BH⁵⁺ at a bond length of 0.6: from a local energy fitted at a few configurations to a proof

An electron moves around two fixed nuclei on the z axis: A, of charge 5, at z = −0.3, and B, of charge 1, at z = 0.3. The boron nucleus is A, not B. The electron's distances are a from A and b from B. E is the ground-state energy. In atomic units, without the constant Coulomb energy between A and B,
  H = −∇²/2 + V, with V = −5/a − 1/b.
A large variational calculation gives E ≈ −14.1785 (computed), and the continuum starts at 0. The task is to prove a lower bound without a basis set.

Use the prolate spheroidal coordinates λ = 5(a + b)/3 and μ = 5(a − b)/3, and let p = λ² − μ², so that λ ≥ 1, −1 ≤ μ ≤ 1 and V = 40μ/(3p) − 20λ/p. The lowest state is unique and has no nodes, so it is a function of λ and μ. With Δ = ∇²,
  |∇λ|² = 100(λ² − 1)/(9p), |∇μ|² = 100(1 − μ²)/(9p), ∇λ·∇μ = 0, Δλ = 200λ/(9p), Δμ = −200μ/(9p).

The local energy of φ = exp(−S) is
  W = Hφ/φ = V + ΔS/2 − |∇S|²/2.
For any state ψ of this form, integration by parts gives ⟨ψ|H − W|ψ⟩ = ∫|∇ψ − ψ∇φ/φ|²/2 ≥ 0, so E ≥ inf W (Barta's inequality). Here S must be finite inside the region. It may have cusps, but no kink across a surface, which would add a delta function to W. It is easy to choose the coefficients that maximize the lowest W on a sample of configurations, but that proves nothing, since the optimum tends to push W down wherever it is not sampled. So minimize W numerically to find a counterexample, a simple configuration where W is lower, add it to the sample, and optimize again. The coefficients are rounded one at a time, optimizing the rest again. Rounding can lower W a little. The final bound is a round number just below inf W, and its gap to E comes from the printed numbers. Where W can diverge, the constraint is that its leading coefficient is not negative. Limits are for ε → 0⁺.

Take S = αλ + βμ + γ/(1.5 − μ) + δλ/(2 + λ), for which
  W = 20(5α − 9)λ/(9p) + 20(6 − 5β)μ/(9p) + 100δλ/(9p(2 + λ)) − 100δ(λ² − 1)/(9p(2 + λ)²) − 100δλ²/(9p(2 + λ)²) + 100δλ(λ² − 1)/(9p(2 + λ)³) − 100γμ/(9p(1.5 − μ)²) + 100γ(1 − μ²)/(9p(1.5 − μ)³) − 50(α + δ/(2 + λ) − δλ/(2 + λ)²)²(λ² − 1)/(9p) − 50(1 − μ²)(β + γ/(1.5 − μ)²)²/(9p).
The last two terms of S were picked by scanning about 35 simple ones, with constants sized from the variational wave function. That scan already optimized S over all configurations, and proved E ≥ −14.22 with
  S = 1.5845λ + 1.5566μ − 0.58/(1.5 − μ) − 0.217λ/(2 + λ).
Here the coefficients are found again from a sample, and the known optimum's gap to E sets how finely to round, and when to stop.

Begin with a sample of typical configurations, drawn at random from the variational wave function and moved to the nearest points of a coarse grid:
  λ = 2, μ = −1 (on the axis, 0.30 from A): W = −50α²/9 − 25αδ/18 − 25δ²/288 + 200α/27 + 100β/27 + 16γ/27 + 125δ/216 − 160/9
  λ = 1.5, μ = −0.5 (0.30 from A): W ≈ −18.333 + 8.3333α + 2.7778β + 1.2153γ + 1.0366δ − (1.8634α + 0.30423δ)² − (1.4434β + 0.36084γ)²
  λ = 1.5, μ = −1 (on the axis, 0.15 from A): W ≈ −34.6667 + 13.3333α + 8.88889β + 1.42222γ + 1.65857δ − (2.35702α + 0.38482δ)²
  λ = 2, μ = −0.5 (0.45 from A): W = −40α²/9 − 10αδ/9 − 10β²/9 − 5βγ/9 − 5γ²/72 − 5δ²/72 + 160α/27 + 40β/27 + 35γ/54 + 25δ/54 − 112/9
  λ = 1.25, μ = −1 (on the axis, 0.075 from A): W ≈ −68.1481 + 24.6914α + 19.7531β + 3.16049γ + 4.02794δ − (2.35702α + 0.4463δ)²

Round 1. The best coefficients for the sample are about δ = −33.6, γ = −3.9, β = 3.028 and α = 5.9746, and the lowest W in it is then −9.316. That is above the computed E, so W must be lower somewhere else.
A counterexample is λ = 1, μ = ε − 1 (at A), where
  εW → 50α/9 + 50β/9 + 8γ/9 + 100δ/81 − 50/3.
With these coefficients that is −12, so W → −∞. Add it to the sample.

Round 2. The best coefficients for the sample are about δ = −0.27, γ = 6, β = 0.5575 and α = 1.5425, and the lowest W in it is then −13.535. That is above the computed E, so W must be lower somewhere else.
A counterexample is λ = 1 + ε, μ = 1 (at B), where
  εW → 50α/9 − 50β/9 − 200γ/9 + 100δ/81 − 10/3.
With these coefficients that is −130, so W → −∞. Add it to the sample.

Round 3. The best coefficients for the sample are about δ = −2.8, γ = −0.264, β = 1.7475 and α = 1.917, and the lowest W in it is then −14.018. That is above the computed E, so W must be lower somewhere else.
A counterexample is λ = 1, μ = 0.99 (between A and B, 0.0030 from B), where
  W ≈ −341.71 + 558.35α − 552.76β − 2041.4γ + 124.08δ − (2.357β + 9.062γ)².
With these coefficients that is −48.8. Add it to the sample.

Round 4. The best coefficients for the sample are about δ = −2.8, γ = −0.282, β = 1.7502 and α = 1.9172, and the lowest W in it is then −14.020. That is above the computed E, so W must be lower somewhere else.
A counterexample is λ = 1, μ = 0.9 (between A and B, 0.030 from B), where
  W ≈ −42.11 + 58.48α − 52.63β − 94.76γ + 13δ − (2.357β + 6.547γ)².
With these coefficients that is −37.0. Add it to the sample.

Round 5. The best coefficients for the sample are about δ = −2.8, γ = −0.5, β = 1.7833 and α = 1.919, and the lowest W in it is then −14.048. That is above the computed E, so W must be lower somewhere else.
A counterexample is λ = 1, μ = 0.5 (between A and B, 0.15 from B), where
  W ≈ −17.778 + 14.815α − 7.4074β + 3.7037γ + 3.2922δ − (2.357β + 2.357γ)².
With these coefficients that is −22.78. Add it to the sample.

Round 6. The best coefficients for the sample are about δ = −0.22, γ = −0.54, β = 1.5511 and α = 1.5842, and the lowest W in it is then −14.209.
A counterexample is λ = 1, μ = 0.3 (between A and B, 0.21 from B), where
  W ≈ −17.5824 + 12.21α − 3.663β + 3.88629γ + 2.71334δ − (2.35702β + 1.63682γ)².
With these coefficients that is −14.301. Add it to the sample.

Round 7. The best coefficients for the sample are about δ = −0.22, γ = −0.57, β = 1.5554 and α = 1.5847, and the lowest W in it is then −14.216.
A counterexample is λ = 1, μ = 0 (between A and B, in the midplane), where
  W ≈ −20 + 11.11α + 3.292γ + 2.469δ − (2.357β + 1.048γ)².
With these coefficients that is −14.231. Add it to the sample.

Round 8. The best coefficients for the sample are about δ = −0.218, γ = −0.58, β = 1.5567 and α = 1.5846, and the lowest W in it is then −14.218.
No configuration is much lower now. With S = 1.5846λ + 1.5567μ − 0.58/(1.5 − μ) − 0.218λ/(2 + λ), the inequality W ≥ −14.221, with its denominators cleared, was verified rigorously for all configurations by Bernstein subdivision. That proves E ≥ −14.221, which leaves a gap of 0.043 to the computed E. This bound is worse than the −14.22 that the scan had already proved. Without rounding, the lowest W in the sample could reach −14.218 (computed). So no coefficients can give more than about that, and the rest of the gap needs more terms.